The anatomy of a DQG certificate for H₂SiP with Si–P at 3 Å, (9e, 9o)

The model geometry is planar C2v, with these bond lengths in Å: Si–P 2.07; each Si–H 1.49. Angle: H1–Si–H2 112°. From there Si–P is set to 3 Å, the pieces moving rigidly. H is the Coulomb Hamiltonian of 9 electrons in the 9 natural orbitals of a ²B₂ CASSCF/cc-pVDZ solution, with 11 inner orbitals (7 a₁, 2 b₁, 2 b₂) kept full. This finite model is defined by its integrals in double precision, and its lower bounds say nothing about the continuum.

Orbitals (C2v labels; main atomic weights):
1 (a₁): σ(Si–H); Si 3s 47%, H 1s 45%
2 (b₂): σ(Si–H); H 1s 58%, Si 3p 41%
3 (a₁): σ(Si–P); P 3p 49%, Si 3p 33%
4 (b₁): π(Si–P); P 3p 57%, Si 3p 43%
5 (b₂): P 3p
6 (b₁): π*(Si–P); Si 3p 57%, P 3p 43%
7 (a₁): σ*(Si–P); P 3p 50%, Si 3p 22%
8 (a₁): σ*(Si–H); H 1s 44%, Si 3p 34%
9 (b₂): σ*(Si–H); Si 3p 55%, H 1s 41%

The determinant Φ with occupations |222210000⟩ and unpaired spins up lies at −630.6210 hartree. E is H's lowest doublet eigenvalue, in millihartree (mEh) from there, and −E will be called the correlation energy. Which spin and symmetry blocks of the D, Q and G conditions carry the lower bound, and which squares hold its slack?

Energy bounds are rounded outwards (lower ones down, upper ones up). The gaps and percentages that follow come from the printed numbers, except the channels' shares in Φ and Ψ, which are rounded to add up to 100%.

⟨H⟩ is linear in the one- and two-electron density matrices (the moments), so its minimum under conditions that every state obeys is a lower bound, here certified in interval arithmetic. The minimizing moments are called the optimum. With annihilators a, occupations n = a†a and their total N, ⟨B†B⟩ ≥ 0 for any linear combination B of monomials aa (D), a†a† (Q) or a†a (G). For aaa (T1) or a†aa (T2), the three-electron terms cancel in ⟨B†B + BB†⟩ ≥ 0. T2′ is ⟨B†B + CC†⟩ ≥ 0, where C is of type a†aa and B adds single annihilators to it. The moments are averaged over the doublet (Φ's and Ψ's below, too), and obey the sum rules ⟨S²⟩ = 3/4 and ⟨X(N − 9)⟩ = 0 for X = 1 or a†a. So the 9 electrons form 12 singlet and 24 triplet pairs, as do the 9 holes. The singlet operators are P(p,q) = (a_p↑a_q↓ + a_q↑a_p↓)/√2, P(p,p) = a_p↑a_p↓ and C(p,q) = (a†_p↑a_q↑ + a†_p↓a_q↓)/√2, and the triplets are represented by R(p,q) = a_p↑a_q↑ and M(p,q) = a†_p↑a_q↓. Each condition thus splits into a singlet and a triplet channel, which are matrices with a row for each operator.

Full CI (2,252 ²B₂ functions) gives a state Ψ with the leading weights |222210000⟩ 0.533, |222012000⟩ 0.150, |222111000⟩ 0.134, |221111100⟩ 0.056, |220210200⟩ 0.031, |221210100⟩ 0.023 and occupations 1.980, 1.970, 1.773, 1.416, 1.000, 0.583, 0.233, 0.025, 0.020. With such a weight, Φ may lie well above the Hartree–Fock determinant, which would make relative gaps look smaller. Ψ proves E ≤ −158.593 and is numerically exact, so a lower bound's gap to that is its own slack. DQG gives E ≥ −182.8 in 0.5 s, a gap of 24.207 mEh, or 15% of the correlation energy.

The multipliers found write H − L = Σ w B†B, with L the bound and w ≥ 0 in mEh, up to the sum rules and the spin average. So in Φ the squares add up to −L = 182.8 mEh. These are the largest, with the leading terms of each normalized B (all such details are uncertified).
block | terms of B that annihilate Φ | its other terms | w | ⟨B†B⟩ in Φ | product
G singlet A₁ | 0.37 C(3,7) − 0.33 C(8,8) − 0.30 C(4,6) + … | 0.41 C(5,5) − 0.29 C(2,2) − 0.29 C(1,1) − 0.22 C(6,4) + 0.20 C(4,4) + … | 958 | 0.067 | 64.2
G singlet A₁ | 0.61 C(2,9) − 0.34 C(1,8) + 0.32 C(3,8) + … | 0.17 C(6,4) + 0.16 C(3,3) − 0.14 C(5,5) − 0.14 C(7,3) − 0.10 C(2,2) + … | 420 | 0.061 | 25.6
G triplet A₁ | 0.72 M(1,8) − 0.60 M(2,9) + 0.22 M(1,7) + … | 0.08 M(9,2) − 0.07 M(8,1) + 0.05 M(6,4) + 0.04 M(8,3) − 0.02 M(7,1) + … | 633 | 0.015 | 9.50
G triplet B₂ | 0.72 M(2,8) − 0.64 M(1,9) + 0.14 M(2,7) + … | −0.08 M(8,2) − 0.07 M(7,2) + 0.05 M(9,1) + … | 553 | 0.015 | 8.30
That is 59% of the sum.

In Ψ they add up to the gap, and the bound would be exact if every B annihilated Ψ. These are the largest there.
block | terms of B that annihilate Φ | its other terms | w | ⟨B†B⟩ in Ψ | product
G singlet B₁ | 0.47 C(1,6) + 0.41 C(3,4) + 0.38 C(1,4) + … | −0.13 C(7,4) + 0.07 C(6,1) + 0.06 C(6,3) − 0.06 C(8,4) | 140 | 0.012 | 1.68
G singlet A₁ | 0.37 C(3,7) − 0.33 C(8,8) − 0.30 C(4,6) + … | 0.41 C(5,5) − 0.29 C(2,2) − 0.29 C(1,1) − 0.22 C(6,4) + 0.20 C(4,4) + … | 958 | 0.0017 | 1.63
G triplet A₁ | 0.45 M(3,3) − 0.41 M(7,7) + 0.33 M(7,8) + … | −0.05 M(7,3) − 0.03 M(6,4) + … | 72.0 | 0.017 | 1.22
G triplet A₁ | 0.72 M(1,8) − 0.60 M(2,9) + 0.22 M(1,7) + … | 0.08 M(9,2) − 0.07 M(8,1) + 0.05 M(6,4) + 0.04 M(8,3) − 0.02 M(7,1) + … | 633 | 0.0017 | 1.08
That is 23% of the sum.

Each channel's share of those two sums, over all its squares before rounding, and the bound without it:
channel | rows | in Φ | in Ψ | E ≥ without it | factor on the gap
D singlet | 45 | 10% | 10% | −187.9 | ×1.21
D triplet | 36 | < 1% | 3% | −183.2 | ×1.02
Q singlet | 45 | 14% | 11% | −189.2 | ×1.26
Q triplet | 36 | < 1% | 5% | −183.0 | ×1.01
G singlet | 81 | 61% | 41% | −1058 | ×37.2
G triplet | 81 | 15% | 30% | −197.6 | ×1.61

Without the G singlet, the optimum violates G, for example on orbitals 4 [π(Si–P)] and 6 [π*(Si–P)]. Take B₁ = a†₆↓a₄↓ and B₂ = a†₄↑a₆↑.
rounded mean of | Ψ | optimum
B₁†B₁ = n₄↓(1−n₆↓) = n₄↓ − n₄↓n₆↓ | 0.641 | 0.216
B₂†B₂ = (1−n₄↑)n₆↑ = n₆↑ − n₄↑n₆↑ | 0.224 | 0.123
B₁†B₂ = a†₄↓a₆↓a†₄↑a₆↑ = a†₄↑a†₄↓a₆↓a₆↑ | −0.330 | −0.311
In the last column the cross term's size exceeds the Cauchy–Schwarz limit √(0.216×0.123) = 0.163. For B = B₁ + B₂, ⟨B†B⟩ = 0.216 + 0.123 − 2×0.311 = −0.283, against 0.205 in Ψ.

Without the G triplet, the optimum violates G, for example on orbital 9 [σ*(Si–H)]. For B = a†₉↑a₉↓, B†B = (1−n₉↑)n₉↓ = n₉↓ − n₉↑n₉↓ has the mean 0.006 in Ψ, but −0.010 in that optimum.

Without the Q singlet, the optimum violates Q, for example on orbital 5 [P 3p]. For B = a†₅↑a†₅↓, B†B = (1−n₅↑)(1−n₅↓) = 1 − n₅↑ − n₅↓ + n₅↑n₅↓ has the rounded mean 0.000 in Ψ, but −0.020 in that optimum.

Without the D singlet, the optimum violates D, for example on orbitals 4 [π(Si–P)] and 6 [π*(Si–P)]. Take B₁ = a₄↓a₄↑ and B₂ = a₆↓a₆↑.
rounded mean of | Ψ | optimum
B₁†B₁ = n₄↑n₄↓ | 0.602 | 0.618
B₂†B₂ = n₆↑n₆↓ | 0.186 | 0.116
B₁†B₂ = a†₄↑a†₄↓a₆↓a₆↑ | −0.330 | −0.303
In the last column the cross term's size exceeds the Cauchy–Schwarz limit √(0.618×0.116) = 0.268. For B = B₁ + 2B₂, ⟨B†B⟩ = 0.618 + 4×0.116 − 4×0.303 = −0.130, against 0.026 in Ψ.

Dropping a single symmetry block of G gives these lower bounds, and factors on the gap.
symmetry | rows | singlet | triplet
A₁ | 29 | −1044 (×36.6) | −196.3 (×1.56)
A₂ | 12 | −183.2 (×1.02) | −182.8 (×1.00)
B₁ | 16 | −187.7 (×1.20) | −183.0 (×1.01)
B₂ | 24 | −192.1 (×1.38) | −185.6 (×1.12)

Adding three-index channels to DQG, one at a time:
added | rows | E ≥ | gap closed | seconds
T1 doublet | 240 | −168.09 | 61% | 0.9
T1 quartet | 84 | −180.3 | 10% | 0.5
T2′ doublet | 738 | −160.193 | 93% | 6.4
T2′ quartet | 324 | −171.63 | 46% | 1.2
all four | 1386 | −160.164 | 94% | 6.6